How low can the lattice energy of rigid-ion AgNbS₃ be, over all crystal structures?

Ions are modelled as classical hard spheres with central point charges: Ag⁺ of radius 1.15 Å, Nb⁵⁺ of radius 0.65 Å and S²⁻ of radius 1.85 Å. Two ions that don't overlap have the energy Z_i Z_j/r, with r in Å, so the unit is e²/(4πε₀ Å), about 14.4 eV. The radii only define a model, which needn't reproduce a real compound. Bound E₀, the infimum of the Ewald energy per formula unit over all periodic arrangements with the composition AgNbS₃, at any density and with any cell.

Bounds are rounded outwards (lower ones down, upper ones up). Gaps come from the printed bounds.

Onsager spreads each charge over its ion's surface. By Newton's theorem no pair energy changes, and the total with the self-energies Z²/(2R) is a nonnegative field energy. So E₀ ≥ −(1/1.15 + 25/0.65 + 12/1.85)/2 ≈ −(0.8696 + 38.4615 + 6.4865)/2 ≥ −23.0. Shells of like sign may overlap, since that only lowers their repulsion. So the cations' shells can grow by δ if the anions' shrink by δ. The best δ solves 1/(1.15 + δ)² + 25/(0.65 + δ)² = 12/(1.85 − δ)², and δ = 0.83 gives E₀ ≥ −(1/1.98 + 25/1.48 + 12/1.02)/2 ≈ −(0.5051 + 16.8919 + 11.7647)/2 ≥ −14.59.

The contact distances are Ag–Ag 2.3, Ag–Nb 1.8, Ag–S 3, Nb–Nb 1.3, Nb–S 2.5, S–S 3.7, and the radius ratios are 0.62 and 0.35. Each structure type (or its antitype) below has its free parameters tuned within a range and is shrunk until ions touch. Only the nearest shells are listed.
type | S around Ag | S around Nb | touching, to 0.5% | volume (Å³) | E, at most
tilted perovskite (c/a = 2.54) | 3 at 3.00, 6 at 3.70 | 6 at 2.62, 6 at 5.32 | Ag–S, S–S | 133 | −11.231
cubic perovskite | 12 at 3.70, 24 at 6.41 | 6 at 2.62, 24 at 5.85 | S–S | 143 | −11.186
ilmenite (c/a = 3.49) | 3 at 3.00, 3 at 3.18 | 3 at 2.50, 3 at 2.75 | Ag–S, Nb–S, S–S | 134 | −10.763
BaNiO₃ (c/a = 0.7) | 6 at 4.27, 6 at 4.42 | 6 at 2.63, 6 at 5.09 | S–S | 207 | −9.945
The first is R-3c (hexagonal axes) with a = 7.138 and c/a = 2.54, Ag at (0, 0, 1/4), Nb at (0, 0, 0), S at (0.421, 0, 1/4).
The tilted perovskite type lies 3.359 above the better smearing bound. No shells overlap in it, so all of that is field energy.

More generally, replace each pair energy by a smooth h_ij(r) that is no larger beyond contact. If the matrix of Fourier transforms ĥ_ij(k) is positive semidefinite, the sum of h over all pairs and self-pairs is a sum of squares over k, so E₀ ≥ −[h_AgAg(0) + h_NbNb(0) + 3h_SS(0)]/2. A semidefinite program takes h_ij as a Gaussian-smoothed pair energy plus a polynomial in r² times a Gaussian, and interval arithmetic verifies it. Its dual is the relaxed optimum, a set of neighbour shells (uncertified, and counted only above 0.02 neighbours) that no crystal need have. Gaps are relative to the best lattice energy found.
method | S touching Ag | S touching Nb | h_AgAg(0), h_NbNb(0), h_SS(0) | lower bound | gap | seconds (per Gaussian width)
ionic radii | – | – | 0.870, 38.462, 2.162 | −23.0 | 105% | –
shifted radii | – | – | 0.505, 16.892, 3.922 | −14.59 | 30% | –
degree 3 | 1.19 | 7.24 | 0.3846, 11.9360, 4.0434 | −12.226 | 8.9% | 0.8
degree 7 | 1.26 | 6.73 | 0.392, 12.192, 3.781 | −11.964 | 6.5% | 1.1
degree 15 | 1.28 | 6.65 | 0.3911, 12.1612, 3.7741 | −11.938 | 6.3% | 2.8
degree 23 | 1.28 | 6.65 | 0.391, 12.160, 3.774 | −11.937 | 6.3% | 5.5
So −11.937 ≤ E₀ ≤ −11.231.

nearest shells | relaxed optimum | tilted perovskite type
Ag around Ag | 2.44 at 5.61, 3.45 at 6.80 | 6 at 5.11, 6 at 7.14
Nb around Ag | 1.37 at 5.12, 1.08 at 8.08 | 6 at 4.39, 2 at 4.53
S around Ag | 1.28 at 3.00, 3.83 at 5.51 | 3 at 3.00, 6 at 3.70
Nb around Nb | 9.51 at 4.64, 4.66 at 5.69 | 6 at 5.11, 6 at 7.14
S around Nb | 6.65 at 2.50, 24.3 at 5.01 | 6 at 2.62, 6 at 5.32
S around S | 12.4 at 3.70, 11.9 at 5.59 | 8 at 3.70, 2 at 4.40
Without the hard cores between like charges, the bound falls to −13.07, and the optimum has S–S pairs at 2.71.